A local energy with a node for a linear rotor in an axial field

(a) A linear rotor has H = L² + V with V = cos²θ + cos⁴θ, in units of its rotational constant. E₀ < E₁ < … are its levels among functions of θ alone. Bound the excited level E₁.
(b) As in (a), with V = cos²θ + 2 cos⁴θ.
(c) As in (a), with V = cos²θ + 4 cos⁴θ.

Bounds are rounded outwards (lower ones down, upper ones up). Gaps and percentages come from the rounded numbers as printed.

(a) Here ∇²ψ = ψ″ + ψ′ cot θ, with weight sin θ. With c = cos θ ∈ [−1, 1], V = c⁴ + c².

Let ξ = P exp(−∫W dθ) have one node in 0 < θ < π. States that vanish at ξ's node form a subspace of codimension one, on which Barta's argument works on each side, so E₁ ≥ inf U with U = Hξ/ξ = V + div W − W² + (2WP′ − ∇²P)/P and div W = W′ + W cot θ. W is chosen to cancel the pole, and primes mean d/dθ.

Take P = c and W = 0. Then
  2WP′ − ∇²P = 2c
  V + div W − W² = c⁴ + c²
  U = c⁴ + c² + 2
  U − 2 = c⁴ + c² ≥ 0
so E₁ ≥ 2.

Take P = c and W = −(2c/5) sin θ. Then
  2WP′ − ∇²P = 14c/5 − 4c³/5 = (14/5 − 4c²/5)c
  V + div W − W² = 29c⁴/25 − 9c²/25 + 2/5
  U = 29c⁴/25 − 29c²/25 + 16/5
  U − 291/100 = 29c⁴/25 − 29c²/25 + 29/100 = (29/25)(c² − 1/2)² ≥ 0
so E₁ ≥ 291/100 = 2.91.

Upper bound. The eigenvalues of H on any two-dimensional subspace, its Ritz values, lie above E₀ and E₁ in turn. Take φ = 1 and the orthogonal χ = c. Matrix elements are taken as (g, Hh) = ∫(g′h′ + Vgh). Averaging over the normalized measure, ⟨cⁿ⁺²⟩/⟨cⁿ⟩ = (n + 1)/(n + 3) and odd moments vanish, so ⟨c²⟩ = 1/3, ⟨c⁴⟩ = 1/5 and ⟨c⁶⟩ = 1/7. Then
  (φ, Hφ) = ⟨c⁴ + c²⟩ = 1/5 + 1/3 = 8/15
  (φ, Hχ) = ⟨c⁵ + c³⟩ = 0
  (χ, Hχ) = ⟨c⁶ + c⁴ − c² + 1⟩ = 1/7 + 1/5 − 1/3 + 1 = 106/105
  ‖χ‖² = ⟨c²⟩ = 1/3
The Ritz values solve (E − 8/15)(E − 106/35) = 0, so E₀ ≤ 8/15 < 0.534 and E₁ ≤ 106/35 < 3.029.

So 2.910 ≤ E₁ ≤ 3.029, a gap of 4.7% of the spacing E₁ − E₀ (2.51). Numerically (uncertified) E₁ ≈ 2.9977. On the same scale the lower bounds 2.000 and 2.910 miss it by 40% and 3.5%, and the upper by 1.2%.

(b) With c = cos θ ∈ [−1, 1], V = 2c⁴ + c².

Take P = c and W = 0. Then
  2WP′ − ∇²P = 2c
  V + div W − W² = 2c⁴ + c²
  U = 2c⁴ + c² + 2
  U − 2 = 2c⁴ + c² ≥ 0
so E₁ ≥ 2.

Take P = c and W = −(2c/3) sin θ. Then
  2WP′ − ∇²P = 10c/3 − 4c³/3 = (10/3 − 4c²/3)c
  V + div W − W² = 22c⁴/9 − 13c²/9 + 2/3
  U = 22c⁴/9 − 25c²/9 + 4
  U − 16/5 = 22c⁴/9 − 25c²/9 + 4/5 = (22/9)(c² − 25/44)² + 43/3960 ≥ 0
so E₁ ≥ 16/5 = 3.2.

Upper bound. Take φ = 1 and the orthogonal χ = c. Averaging over the normalized measure, ⟨cⁿ⁺²⟩/⟨cⁿ⟩ = (n + 1)/(n + 3) and odd moments vanish, so ⟨c²⟩ = 1/3, ⟨c⁴⟩ = 1/5 and ⟨c⁶⟩ = 1/7. Then
  (φ, Hφ) = ⟨2c⁴ + c²⟩ = 2/5 + 1/3 = 11/15
  (φ, Hχ) = ⟨2c⁵ + c³⟩ = 0
  (χ, Hχ) = ⟨2c⁶ + c⁴ − c² + 1⟩ = 2/7 + 1/5 − 1/3 + 1 = 121/105
  ‖χ‖² = ⟨c²⟩ = 1/3
The Ritz values solve (E − 11/15)(E − 121/35) = 0, so E₀ ≤ 11/15 < 0.734 and E₁ ≤ 121/35 < 3.458.

So 3.200 ≤ E₁ ≤ 3.458, a gap of 9.4% of the spacing E₁ − E₀ (2.75). Numerically (uncertified) E₁ ≈ 3.3852. On the same scale the lower bounds 2.000 and 3.200 miss it by 50% and 6.7%, and the upper by 2.6%.

(c) With c = cos θ ∈ [−1, 1], V = 4c⁴ + c².

Take P = c and W = 0. Then
  2WP′ − ∇²P = 2c
  V + div W − W² = 4c⁴ + c²
  U = 4c⁴ + c² + 2
  U − 2 = 4c⁴ + c² ≥ 0
so E₁ ≥ 2.

Take P = c and W = −c sin θ. Then
  2WP′ − ∇²P = 4c − 2c³ = (4 − 2c²)c
  V + div W − W² = 5c⁴ − 3c² + 1
  U = 5c⁴ − 5c² + 5
  U − 15/4 = 5c⁴ − 5c² + 5/4 = 5(c² − 1/2)² ≥ 0
so E₁ ≥ 15/4 = 3.75.

Upper bound. Take φ = 1 and the orthogonal χ = c. Averaging over the normalized measure, ⟨cⁿ⁺²⟩/⟨cⁿ⟩ = (n + 1)/(n + 3) and odd moments vanish, so ⟨c²⟩ = 1/3, ⟨c⁴⟩ = 1/5 and ⟨c⁶⟩ = 1/7. Then
  (φ, Hφ) = ⟨4c⁴ + c²⟩ = 4/5 + 1/3 = 17/15
  (φ, Hχ) = ⟨4c⁵ + c³⟩ = 0
  (χ, Hχ) = ⟨4c⁶ + c⁴ − c² + 1⟩ = 4/7 + 1/5 − 1/3 + 1 = 151/105
  ‖χ‖² = ⟨c²⟩ = 1/3
The Ritz values solve (E − 17/15)(E − 151/35) = 0, so E₀ ≤ 17/15 < 1.14 and E₁ ≤ 151/35 < 4.32.

So 3.75 ≤ E₁ ≤ 4.32, a gap of 18% of the spacing E₁ − E₀ (3.21). Numerically (uncertified) E₁ ≈ 4.110. On the same scale the lower bounds 2.00 and 3.75 miss it by 66% and 11%, and the upper by 6.5%.